Quantum Max Cut on a graph with 7 vertices and 10 edges

On 7 qubits, hᵢⱼ = (1 − SWAPᵢⱼ)/2 projects on a singlet. Bound the top eigenvalue λ of Σ hᵢⱼ over the 10 edges 1–2, 1–3, 2–3, 2–7, 3–4, 4–5, 4–6, 5–6, 5–7, 6–7.

Bounds are rounded outwards (lower ones down, upper ones up). Percentages come from the printed bounds, and the share of λ that the matching achieves is rounded down.

Any state's score bounds λ from below. A maximum cut, {1,4,7} | {2,3,5,6}, misses 2–3, 5–6, and scores 8/2 as a product state. Singlets on the matching 1–3, 4–6, 5–7 leave 1/4 on the other edges, and score 3 + 7/4 = 4.75.

From above, a star of d edges has Σh ≤ (d+1)/2, so the positive parts of 2⟨h⟩ − 1 form a fractional matching. Its dual, yᵢ + yⱼ ≥ 1 with y = 1/2 on every vertex, gives λ ≤ (10 + 3.5)/2 = 6.75.

Squares of Hermitian operators are nonnegative, and expand by h² = h and {hᵢⱼ, hᵢₖ} = (hᵢⱼ + hᵢₖ − hⱼₖ)/2. Images are under the 4 symmetries generated by (5 6) and (2 3)(4 7).
  (4 − 2h₁₂ − h₂₃ − 3h₂₇)² = 16 − 8h₁₂ − 4.5h₂₃ − 10.5h₂₇ − h₁₃ − 3h₁₇ − 1.5h₃₇, weight 4, 2 images
  (9 − 6h₂₇ − 4(h₅₇ + h₆₇))² = 81 − 48h₂₇ − 36(h₅₇ + h₆₇) − 12(h₂₅ + h₂₆) − 8h₅₆, weight 5, 2 images
  (3 − 2(h₁₂ + h₁₃ + h₂₃))² = 9 − 6(h₁₂ + h₁₃ + h₂₃), weight 41
  (3 − 2(h₄₅ + h₄₆ + h₅₆))² = 9 − 6(h₄₅ + h₄₆ + h₅₆), weight 17, 2 images
The weighted sum is ≥ 0, with constant 2×4×16 + 2×5×81 + 41×9 + 2×17×9 = 1613. Dropping non-edges, each coefficient of −h should reach 282:
  1–2, 1–3: 4×8 + 4×1 + 41×6 = 282
  2–3: 2×4×4.5 + 41×6 = 282
  2–7, 3–4: 4×10.5 + 5×48 = 282
  4–5, 4–6, 5–7, 6–7: 5×36 + 17×6 = 282
  5–6: 2×5×8 + 2×17×6 = 284
So λ ≤ 1613/282 < 5.7199.

Diagonalization certifies 5.38269 ≤ λ ≤ 5.38270. Measured from the lower end, the stars are 25% off and these squares 6.3%. At level k of a hierarchy, a semidefinite program finds the best sum of squares of degree-k polynomials in Paulis or swaps:
  Pauli level 1 (10 moments): λ ≤ 7.0392, 31% off
  swap level 1 (47 moments): λ ≤ 5.5015, 2.2% off
  Pauli level 2 (47 moments): λ ≤ 5.4118, 0.54% off
  swap level 2 (81 moments, 0.4 s): λ ≤ 5.38270, <0.001% off

Uncertified ⟨h⟩ at swap level 1 (in brackets, the top eigenstate), for one edge of each symmetry class: 0.64 (0.71) on 1–2, 0.21 (0.05) on 2–3, 0.71 (0.63) on 2–7, 0.58 (0.66) on 4–5, 0.26 (0.00) on 5–6. The relaxation puts 7.597 on the 21 pairs within {1…7}, where a total spin ≥ 1/2 allows (7 − 1)(7 + 3)/8 = 7.5. That constraint alone gives 5.4847, closing 14% of the gap.

Total spin 7/2 scores 0. For each lower total spin S, the top eigenvalue, and its bound from swap level 1 with ⟨hS²⟩ = S(S+1)⟨h⟩ imposed:
  S = 5/2, irrep [6,1], dimension 7 − 1 = 6: x/2 ≈ 2.430, where x³ − 9x² + 23x − 14 = 0; bound 2.473
  S = 3/2, irrep [5,2], dimension 21 − 7 = 14: 4.398; bound 4.465
  S = 1/2, irrep [4,3], dimension 35 − 21 = 14: 5.383; bound 5.469
Only S = 1/2 has a bound reaching λ.

By the printed squares alone, the matching achieves 4.75/5.7199 ≥ 83.0% of λ.